Eleven impenetrable particles of unequal masses

Point particles of masses 1, 6, 1, 6, 6, 6, 3, 6, 6, 2 and 6 keep that order in a hard box of length 1. H = −Σ(1/mᵢ)∂ᵢ², and ψ vanishes at every contact, so this is a billiard in an 11-simplex. Bound its ground energy E, in units of π².

Bounds are rounded outwards (lower ones down, upper ones up). Percentages come from the printed bounds.

Equal masses m are free fermions with E = 506/m, and adding mass lowers E, so 253/3 ≤ E ≤ 506.

Let s₀, …, s₁₁ be the gaps. Their product φ is positive, and its local energy Hφ/φ, whose minimum is a lower bound (Barta), is 2/(s₀s₁) + 1/(3s₁s₂) + 2/(s₂s₃) + 1/(3s₃s₄) + 1/(3s₄s₅) + 1/(3s₅s₆) + 2/(3s₆s₇) + 1/(3s₇s₈) + 1/(3s₈s₉) + 1/(s₉s₁₀) + 1/(3s₁₀s₁₁). Apply AM–GM with the weights (8, 1, 7, 2, 3, 3, 4, 3, 3, 5, 3)/42. The resulting monomial is least at s = (8, 9, 8, 9, 5, 6, 7, 7, 6, 8, 8, 3)/84, so π²E ≥ 8×42³/(3³·5⁵·6¹³·7²¹·8⁴⁰·9¹⁸·10⁵·12⁶·18¹⁵)^(1/42), or E ≥ 101.6.

Dropping the kinetic energy of every (k + 1)-th particle turns it into a wall that may stand anywhere. A block between walls costs e/length², and by Hölder the blocks together cost at least (Σ∛e)³. Unequal blocks are triangles and tetrahedra, certified by finite elements. Their e and all cube roots are rounded down.

k | frozen particles | blocks' masses and e | cost
1 | 1, 3, 5, 7, 9, 11 | (6) 1/6; (6) 1/6; (6) 1/6; (6) 1/6; (2) 1/2 | (0.550 + 0.550 + 0.550 + 0.550 + 0.793)³ ≥ 26.81
1 | 2, 4, 6, 8, 10 | (1) 1; (1) 1; (6) 1/6; (3) 1/3; (6) 1/6; (6) 1/6 | (1 + 1 + 0.550 + 0.693 + 0.550 + 0.550)³ ≥ 81.91
2 | 1, 4, 7, 10 | (6, 1) 2.475; (6, 6) 5/6; (6, 6) 5/6; (6) 1/6 | (1.352 + 0.941 + 0.941 + 0.550)³ ≥ 54.18
2 | 2, 5, 8, 11 | (1) 1; (1, 6) 2.475; (6, 3) 1.214; (6, 2) 1.555 | (1 + 1.352 + 1.066 + 1.158)³ ≥ 95.82
2 | 3, 6, 9 | (1, 6) 2.475; (6, 6) 5/6; (3, 6) 1.214; (2, 6) 1.555 | (1.352 + 0.941 + 1.066 + 1.158)³ ≥ 92.16
3 | 1, 5, 9 | (6, 1, 6) 4.941; (6, 3, 6) 2.964; (2, 6) 1.555 | (1.703 + 1.436 + 1.158)³ ≥ 79.34
3 | 2, 6, 10 | (1) 1; (1, 6, 6) 5.220; (3, 6, 6) 3.054; (6) 1/6 | (1 + 1.734 + 1.450 + 0.550)³ ≥ 106.0
3 | 3, 7, 11 | (1, 6) 2.475; (6, 6, 6) 7/3; (6, 6, 2) 3.665 | (1.352 + 1.326 + 1.541)³ ≥ 75.09
3 | 4, 8 | (1, 6, 1) 9.806; (6, 6, 3) 3.054; (6, 2, 6) 3.514 | (2.140 + 1.450 + 1.520)³ ≥ 133.4

Each particle moves in k of its k + 1 rows, so E ≥ 26.81 + 81.91 ≥ 108.7, E ≥ (54.18 + 95.82 + 92.16)/2 ≥ 121.0 and E ≥ (79.34 + 106.0 + 75.09 + 133.4)/3 ≥ 131.2. From above, try Πsᵃ, with a power a for each gap.

gap | adjacent Σ1/m | a | Σ(1/m)/(2a − 1) | mean s
s₀ | 1 | 7/4 | 2/5 | 4.5/46.5 = 0.097
s₁ | 1 + 1/6 = 7/6 | 7/4 | 7/15 | 4.5/46.5 = 0.097
s₂ | 1/6 + 1 = 7/6 | 7/4 | 7/15 | 4.5/46.5 = 0.097
s₃ | 1 + 1/6 = 7/6 | 7/4 | 7/15 | 4.5/46.5 = 0.097
s₄ | 1/6 + 1/6 = 1/3 | 5/4 | 2/9 | 3.5/46.5 = 0.075
s₅ | 1/6 + 1/6 = 1/3 | 5/4 | 2/9 | 3.5/46.5 = 0.075
s₆ | 1/6 + 1/3 = 1/2 | 5/4 | 1/3 | 3.5/46.5 = 0.075
s₇ | 1/3 + 1/6 = 1/2 | 5/4 | 1/3 | 3.5/46.5 = 0.075
s₈ | 1/6 + 1/6 = 1/3 | 5/4 | 2/9 | 3.5/46.5 = 0.075
s₉ | 1/6 + 1/2 = 2/3 | 3/2 | 1/3 | 4/46.5 = 0.086
s₁₀ | 1/2 + 1/6 = 2/3 | 3/2 | 1/3 | 4/46.5 = 0.086
s₁₁ | 1/6 | 1 | 1/6 | 3/46.5 = 0.065

With Σ(2a + 1) = 46.5 and the fourth column's sum, Dirichlet's integral gives π²E ≤ 45.5×44.5×(119/30)/4. A polynomial factor improves on it:

degree | terms | E ≤ | excess over 133.4 | time
0 | 1 | 203.5 | 53% | 8 ms
1 | 12 | 199.5 | 50% | 9 ms
2 | 78 | 182.6 | 37% | 20 ms
3 | 364 | 177.8 | 33% | 0.3 s

So 133.4 ≤ E ≤ 177.8, where the lower bound is the cost of freezing particles 4 and 8, since each row is a bound by itself. The last trial state has the mean gaps (0.098, 0.103, 0.104, 0.104, 0.070, 0.070, 0.078, 0.078, 0.069, 0.086, 0.086, 0.057), which as rounded add up to 1.003.